Critical couplings of the well (1 + 4r)e^(−r), from Birman–Schwinger traces

In the continuum in three dimensions, H = −∇² − g v(r) (ħ = 1, mass ½), with v(r) = (1 + 4r)e^(−r). Bound states with ℓ = 0 appear at couplings g₁ < g₂ < …. Bound the first two from the sums Tₙ = Σⱼ gⱼ⁻ⁿ, then repeat for v multiplied by e^(−r) and for v multiplied by r.

Bounds are rounded outwards (lower ones down, upper ones up). Percentages come from the printed numbers.

At zero energy the reduced radial function obeys f″ = −g v f. Starting from f(∞) = 1, it is regular when the Jost function D(g) = f(0) vanishes. In f = Σ(−g)ⁿfₙ, with f₀ = 1, each fₙ₊₁ is v fₙ integrated twice from infinity. With D = Σ(−g)ⁿdₙ:

v f₀ = (1 + 4r)e^(−r)
f₁ = (9 + 4r)e^(−r)
d₁ = 9
v f₁ = (9 + 40r + 16r²)e^(−2r)
f₂ = (73/4 + 18r + 4r²)e^(−2r)
d₂ = 73/4 = 18.25
v f₂ = (73/4 + 91r + 76r² + 16r³)e^(−3r)
f₃ = (5177/324 + 673r/27 + 12r² + 16r³/9)e^(−3r)
d₃ = 5177/324 ≈ 15.97840
v f₃ = (5177/324 + 7196r/81 + 3016r²/27 + 448r³/9 + 64r⁴/9)e^(−4r)
f₄ = (13423/1728 + 5411r/324 + 683r²/54 + 4r³ + 4r⁴/9)e^(−4r)
d₄ = 13423/1728 ≈ 7.767940
d₅ ≈ 2.399750

Decimals are shown rounded, and later steps use unrounded values. D is the determinant Π(1 − g/gⱼ) of a positive kernel, so T₁ = d₁, T₂ = d₁T₁ − 2d₂, and so on by Newton's identities:

T₂ = 81 − 73/2 = 89/2 = 44.5
T₃ = 801/2 − 657/4 + 5177/108 = 7673/27 ≈ 284.1852
T₄ = 7673/3 − 6497/8 + 5177/36 − 13423/432 = 802775/432 ≈ 1858.275
T₅ ≈ 12191.23

Positivity means Tₙ^(−1/n) < g₁ < Tₙ₋₁/Tₙ. By Bonferroni's inequalities, the first zero of D cut off at order n is a lower bound for odd n and an upper one for even n. A validated node count gives 0.15233529 < g₁ < 0.15233530, and brackets give each printed bound's relative error, from the middle of that interval.

n | Tₙ^(−1/n) | Tₙ₋₁/Tₙ | zero at order n
1 | 0.111 (27%) | none | 0.111 (27%)
2 | 0.1499 (1.6%) | 0.203 (33%) | 0.170 (12%)
3 | 0.15210 (0.15%) | 0.1566 (2.8%) | 0.15146 (0.57%)
4 | 0.152307 (0.019%) | 0.15293 (0.39%) | 0.152379 (0.029%)
5 | 0.1523317 (0.0024%) | 0.152428 (0.061%) | 0.1523338 (0.00098%)

Four traces also define a 2×2 Ritz problem, (T₁ − gT₂)(T₃ − gT₄) = (T₂ − gT₃)², or g² − 2.110847g + 0.2988639 = 0. Its roots G₁ ≈ 0.15262 and G₂ ≈ 1.9582 give g₁ ≤ 0.15262, 2.1 times closer than T₃/T₄, and g₂ ≤ 1.96. Taking G₂⁻⁴ ≈ 0.0680 out of T₄ raises that trace's bound from 0.1523079 to g₁ ≥ 0.1523093, which removes 5.1% of its error. Taking G₁⁻² ≈ 42.932 out of T₂ gives g₂ ≥ 0.798, which is 15% below the node count's g₂ ≈ 0.93628.

For v multiplied by e^(−r):
v f₀ = (1 + 4r)e^(−2r)
f₁ = (5/4 + r)e^(−2r)
d₁ = 5/4 = 1.25
v f₁ = (5/4 + 6r + 4r²)e^(−4r)
f₂ = (23/64 + 5r/8 + r²/4)e^(−4r)
d₂ = 23/64 = 0.359375
v f₂ = (23/64 + 33r/16 + 11r²/4 + r³)e^(−6r)
f₃ = (931/20736 + 211r/1728 + 5r²/48 + r³/36)e^(−6r)
d₃ = 931/20736 ≈ 0.04489776
v f₃ = (931/20736 + 391r/1296 + 16r²/27 + 4r³/9 + r⁴/9)e^(−8r)
f₄ = (8293/2654208 + 241r/20736 + 427r²/27648 + 5r³/576 + r⁴/576)e^(−8r)
d₄ = 8293/2654208 ≈ 0.003124473
T₂ = 25/16 − 23/32 = 27/32 = 0.84375
T₃ = 135/128 − 115/256 + 931/6912 = 1279/1728 ≈ 0.7401620
T₄ = 6395/6912 − 621/2048 + 4655/82944 − 8293/663552 = 147221/221184 ≈ 0.6656042
Then g² − 15.07541g + 15.49644 = 0, so 1.10713 ≤ g₁ ≤ 1.1096 and, from T₂, 5.63 ≤ g₂ ≤ 13.97.

For v multiplied by r:
v f₀ = (r + 4r²)e^(−r)
f₁ = (26 + 17r + 4r²)e^(−r)
d₁ = 26
v f₁ = (26r + 121r² + 72r³ + 16r⁴)e^(−2r)
f₂ = (1087/8 + 196r + 481r²/4 + 34r³ + 4r⁴)e^(−2r)
d₂ = 1087/8 = 135.875
v f₂ = (1087r/8 + 1479r²/2 + 3617r³/4 + 515r⁴ + 140r⁵ + 16r⁶)e^(−3r)
f₃ = (866945/2916 + 1313921r/1944 + 6208r²/9 + 125833r³/324 + 3425r⁴/27 + 68r⁵/3 + 16r⁶/9)e^(−3r)
d₃ = 866945/2916 ≈ 297.3062
d₄ = 531556949/1492992
T₂ = 676 − 1087/4 = 1617/4 = 404.25
T₃ = 21021/2 − 14131/4 + 866945/972 = 3824659/486 ≈ 7869.669
T₄ = 49720567/243 − 1757679/32 + 11270285/1458 − 531556949/373248 = 6469206563/41472 ≈ 155989.7
Then g² − 0.7757675g + 0.03654589 = 0, so 0.0503185 ≤ g₁ ≤ 0.050382 and, from T₂, 0.311 ≤ g₂ ≤ 0.726.

In these two cases node counts give g₁ ≈ 1.10735 and 0.0503232, and g₂ ≈ 6.6244 and 0.36003, so g₂/g₁ goes from 6.15 to 5.98 and 7.15. Bargmann's 1/T₁ now falls short of g₁ by 28% and 24%, and T₂^(−1/2) by 1.7% and 1.2%.